A one-dimensional cluster A₅B with contact forces

The real line holds five bosons A of mass 2 and one particle B of mass 9. H = Σpᵢ²/2mᵢ + Σgᵢⱼδ(xᵢ − xⱼ) over 15 pairs (ħ = 1), where g(AA) = −2 and g(AB) = −1. Is A₅B stable, and where is the bottom E of its spectrum?

Decimal bounds, including those on the margin of stability, are rounded outwards (lower ones down, upper ones up). Percentages come from the printed bounds.

A pair of reduced mass μ has the cusp exp(−κ|x|), with κ = −μg: κ(AA) = 2 × 1 = 2 and κ(AB) = 1 × 18/11 = 18/11. So A₂ is bound at −½ × 2 × 2 = −2 and AB is bound at −½ × 18/11 × 1 = −9/11.

Hall–Post: the internal kinetic energy is the sum of the pairs' relative ones with weights (mᵢ + mⱼ)/19, and each weight divides that pair's energy. That gives E ≥ −10 × 2/(4/19) − 5 × (9/11)/(11/19) = −12350/121 ≥ −102.0662.

Barta: E is at least the least Hψ/ψ of any positive ψ. The product ψ of the 15 cusps cancels every δ, and decays in each gap at the rate a = Σκ of the pairs spanning it. With vᵢ = −∂ᵢ ln ψ/mᵢ, the three orderings up to reflection have
ordering | a | v | Hψ/ψ = −Σ½mv² | probability
AAAAAB | 106/11, 168/11, 186/11, 160/11, 90/11 | −53/11, −31/11, −9/11, 13/11, 35/11, 10/11 | −2809/121 − 961/121 − 81/121 − 169/121 − 1225/121 − 450/121 = −5695/121 | 371/986
AAAABA | 106/11, 168/11, 186/11, 160/11, 106/11 | −53/11, −31/11, −9/11, 13/11, 6/11, 53/11 | −2809/121 − 961/121 − 81/121 − 169/121 − 162/121 − 2809/121 = −6991/121 | 315/986
AAABAA | 106/11, 168/11, 186/11, 168/11, 106/11 | −53/11, −31/11, −9/11, 2/11, 31/11, 53/11 | −2809/121 − 961/121 − 81/121 − 18/121 − 961/121 − 2809/121 = −7639/121 | 150/493
The least value, in AAABAA, proves E ≥ −7639/121 ≥ −63.1323. The probabilities go as 1/Πa, and averaging gives E ≤ −17665/319 ≤ −55.3761.

The v need not be a gradient. Squaring ∂ᵢ + mᵢvᵢ proves E ≥ −max Σ½mv² whenever the separation speeds of two neighbours, before and after their exchange, add up to at least −2g: 4 for AA and 2 for AB. The optimum rounds to this, with v reversed and negated in mirror images.
ordering | v | Σ½mv²
AAAAAB | −5.25, −3.25, −1.25, 0.75, 2.75, 1.39 | 56.50695
AAAABA | −4.99, −2.99, −0.99, 1.01, 0.83, 4.19 | 56.49655
AAABAA | −4.72, −2.72, −0.72, 0.28, 2.46, 4.46 | 56.4912
In AAABAA, for instance, AA has 2 × 2 = 4, AB has 1 + 1 = 2 with AABAAA and BA has 2.18 − 0.18 = 2 with AAAABA. Hence E ≥ −56.50695.

For an upper bound, let the rate in a gap depend freely on the two groups that it separates: a = 9.5 for A–A₄B, 10.9 for B–A₅, 15.3 for A₂–A₃B, 16 for AB–A₄ and 17.5 for A₃–A₂B.
ordering | probability, rounded to sum to 1 | v | Σ½mv² | contacts Σga
AAAAAB | 0.2987 | −4.75, −2.9, −1.1, 0.75, 2.55, 109/90 | 45.85 | −19 − 30.6 − 35 − 32 − 10.9 = −127.5
AAAABA | 0.3428 | −4.75, −2.9, −1.1, 0.75, 13/18, 4.75 | 57.65 | −19 − 30.6 − 35 − 16 − 9.5 = −110.1
AAABAA | 0.3585 | −4.75, −2.9, −1.1, 11/45, 2.9, 4.75 | 63.42 | −19 − 30.6 − 17.5 − 15.3 − 19 = −101.4
The unrounded entries give E ≤ −55.9842, and sums of 3, 8 and 24 such functions, which lack in–out correlation between identical particles, give −56.0195, −56.0525 and −56.0785 (0.86 s).

Against E ≤ −56.0785, relative gaps are 82% for Hall–Post, 13% for Barta and 0.75% for the unrounded v, whose bound is −56.4968 (10 ms). Uncertified, the optimum's multipliers (and the trial state) give probability 0.407 (0.366) to AAABAA, 0.355 (0.345) to AAAABA and 0.238 (0.289) to AAAAAB, while ⟨δ⟩ is 4.46 (4.42) for AA and 4.77 (4.73) for AB.

The same bound on the fragments gives thresholds of −40 for B + A₅, at least −30.7055 for A + A₄B, −229/11 for AB + A₄, at least −16.1638 for A₂ + A₃B and at least −12.8697 for A₃ + A₂B. So A₅B is stable, by at least 16.0785 and at most 16.4968, against B + A₅.